Ground-state bootstrap of a soft mode with three components

On the whole of ℝ³, with ħ = 1, H = ½(p_x² + p_y² + p_z²) + V and
  V = 0.25(x² + y² + z²) + 0.1(x² + y² + z²)² − x.
Bound the ground energy E₀ on both sides.

Bounds, including derived ones, are rounded outwards (lower ones down, upper ones up). Widths, growth factors and percentages come from the printed numbers, and keep two significant digits.

Expanded, V = 0.1x⁴ + 0.2x²y² + 0.2x²z² + 0.1y⁴ + 0.2y²z² + 0.1z⁴ + 0.25x² + 0.25y² + 0.25z² − x. The ground state is invariant under z → −z, y → −y and (y, z) → (z, y). The partial derivatives of V are
  V_x = 0.4x³ + 0.4xy² + 0.4xz² + 0.5x − 1
  V_y = 0.4x²y + 0.4y³ + 0.4yz² + 0.5y
  V_z = 0.4x²z + 0.4y²z + 0.4z³ + 0.5z
Stationarity, ⟨[H, O]⟩ = 0, gives
  O = xp_x: ⟨p_x²⟩ = 0.4⟨x⁴⟩ + 0.4⟨x²y²⟩ + 0.4⟨x²z²⟩ + 0.5⟨x²⟩ − ⟨x⟩
  O = yp_y: ⟨p_y²⟩ = 0.4⟨x²y²⟩ + 0.4⟨y⁴⟩ + 0.4⟨y²z²⟩ + 0.5⟨y²⟩
  O = p_x: 0.4⟨x³⟩ + 0.4⟨xy²⟩ + 0.4⟨xz²⟩ + 0.5⟨x⟩ − 1 = 0
So E₀ = ⟨ε⟩, with ε = 0.3x⁴ + 0.6x²y² + 0.6x²z² + 0.3y⁴ + 0.6y²z² + 0.3z⁴ + 0.5x² + 0.5y² + 0.5z² − 1.5x.

Every state has ⟨O†O⟩ ≥ 0, and the ground state also has ⟨O†[H, O]⟩ ≥ 0, as O cannot lower its energy. For O = ∂_x + W, with a polynomial W, these are ⟨P⟩ ≥ 0 and ⟨N⟩ ≥ 0, where
  P = xV_x + W² − W_x, N = ½V_xx − 2WV_x + 0.5|∇W|², and likewise in the other variables.

From below:
  O = ∂_x − 1 + 0.96x + 0.21x² + 0.21y² + 0.21z²: P₁ = 0.4441x⁴ + 0.4882x²y² + 0.4882x²z² + 0.0441y⁴ + 0.0882y²z² + 0.0441z⁴ + 0.4032x³ + 0.4032xy² + 0.4032xz² + 1.0016x² − 0.42y² − 0.42z² − 3.34x + 0.04
  O = ∂_y + 1.1y: P₂ = 0.4x²y² + 0.4y⁴ + 0.4y²z² + 1.71y² − 1.1
  O = ∂_z + 1.1z: P₃ = 0.4x²z² + 0.4y²z² + 0.4z⁴ + 1.71z² − 1.1
  ε − 0.5P₁ − 0.5P₂ − 0.5P₃ = 0.07795x⁴ + 0.1559x²y² + 0.1559x²z² + 0.07795y⁴ + 0.1559y²z² + 0.07795z⁴ − 0.2016x³ − 0.2016xy² − 0.2016xz² − 0.0008x² − 0.145y² − 0.145z² + 0.17x + 1.08
This equals 1.003 + vᵀGv, where the positive pivots of G's Gaussian elimination show that it is a sum of squares:
  v = (x² + y² + z², x, 1), G = [0.07795, −0.1008, −0.0725; −0.1008, 0.1442, 0.085; −0.0725, 0.085, 0.077], pivots ≈ 0.078, 0.014, 0.0040
Hence E₀ ≥ 1.003.

From above:
  O = ∂_x + 1.5x: N₄ = −1.2x⁴ − 1.2x²y² − 1.2x²z² − 0.9x² + 0.2y² + 0.2z² + 3x + 1.375
  O = ∂_y + 1.3y: N₅ = −1.04x²y² − 1.04y⁴ − 1.04y²z² + 0.2x² − 0.7y² + 0.2z² + 1.095
  O = ∂_z + 1.3z: N₆ = −1.04x²z² − 1.04y²z² − 1.04z⁴ + 0.2x² + 0.2y² − 0.7z² + 1.095
  −ε − 0.36N₄ − 0.4N₅ − 0.4N₆ − 0.39V_x = 0.132x⁴ + 0.248x²y² + 0.248x²z² + 0.116y⁴ + 0.232y²z² + 0.116z⁴ − 0.156x³ − 0.156xy² − 0.156xz² − 0.336x² − 0.372y² − 0.372z² + 0.225x − 0.981
This equals −1.3 + 0.004x²y² + 0.004x²z² + vᵀGv:
  v = (y² + z², x², x, 1), G = [0.116, 0.122, −0.078, −0.186; 0.122, 0.132, −0.078, −0.201; −0.078, −0.078, 0.066, 0.1125; −0.186, −0.201, 0.1125, 0.319], pivots ≈ 0.12, 0.0037, 0.0091, 0.0080
Hence E₀ ≤ 1.3.

Give weight 1 to x, y and z and weight 2 to each momentum. Both conditions, for all O up to a total weight, and stationarity, for products of two such O, form a semidefinite program in the moments. Its least and greatest ⟨H⟩ bound E₀, and its duals are checked exactly. The width between the bounds is relative to the zero-point energy, E₀ − min V ≈ 1.76.

constraints | free moments | lower | upper | width | seconds
⟨V⟩ with position moments only | 9 | −0.6529 | none | — | 0.03
weight 2, without ⟨O†[H, O]⟩ ≥ 0 | 8 | 1.012 | none | — | 0.04
weight 2 (13 operators) | 10 | 1.012 | 1.26 | 0.14 | 0.06
weight 3 (32 operators) | 26 | 1.10269 | 1.1081 | 0.0031 | 0.2
weight 4 (71 operators) | 49 | 1.10347530 | 1.1034849 | 5.5×10⁻⁶ | 0.8
weight 5 (140 operators) | 94 | 1.10347579 | 1.10347580 | 5.7×10⁻⁹ | 3

Trial states give E₀ ≤ 1.1090 (Hartree product) and E₀ ≤ 1.10347580 (24 oscillator states a variable). The bootstrap's upper bound passes the first at weight 3.

With constraints left out at weight 3, each bound's distance from the opposite end of the best interval, [1.10347579, 1.10347580], grows by the factor in brackets:

restriction | lower | upper
no O above weight 2 mixes variables | 1.0975 (×7.6) | 1.122 (×4.0)
no O above weight 2 mixes three variables | 1.10269 (×1.0) | 1.1081 (×1.0)
⟨O†O⟩ only without momenta | 0.36 (×950) | 1.135 (×6.8)
⟨O†O⟩ only to weight 2 | 1.084 (×25) | 1.153 (×11)
no O of weight 3 acts on y or z | 1.034 (×88) | 1.21 (×23)

The same constraints bound other means. The further columns are uncertified.

mean of | certified at weight 3 | a loose optimum at weight 2, without ⟨O†[H, O]⟩ ≥ 0 | Hartree product state
x | [0.6915, 0.6954] | 0.66 | 0.69
x² | [0.8592, 0.8652] | 0.83 | 0.85
y² | [0.4127, 0.4159] | 0.46 | 0.41
x²y² | [0.329, 0.340] | 0.28 | 0.35
y²z² | [0.161, 0.176] | 0.13 | 0.17
x⁴ | [1.648, 1.672] | 1.60 | 1.63
p_x² | [0.6666, 0.6711] | 0.62 | 0.67

O = y − 0.05xy − 0.02x²y − 0.02y³ − 0.02yz² has zero mean, ⟨O[H, O]⟩ ≤ 0.4219 and ⟨O²⟩ ≥ 0.3489, so E₁ − E₀ ≤ 1.210 (diagonalization gives 1.198). A Gaussian with variances 0.37, 0.41 and 0.41, centred at (0.69, 0, 0), gives E₀ ≤ 1.1168, above the best upper bound by 0.76% of the zero-point energy. The harmonic approximation min V + ½Σω, with min V ≈ −0.653 and ω ≈ 0.97, 0.97, 1.36, gives 0.997, which is provably too low.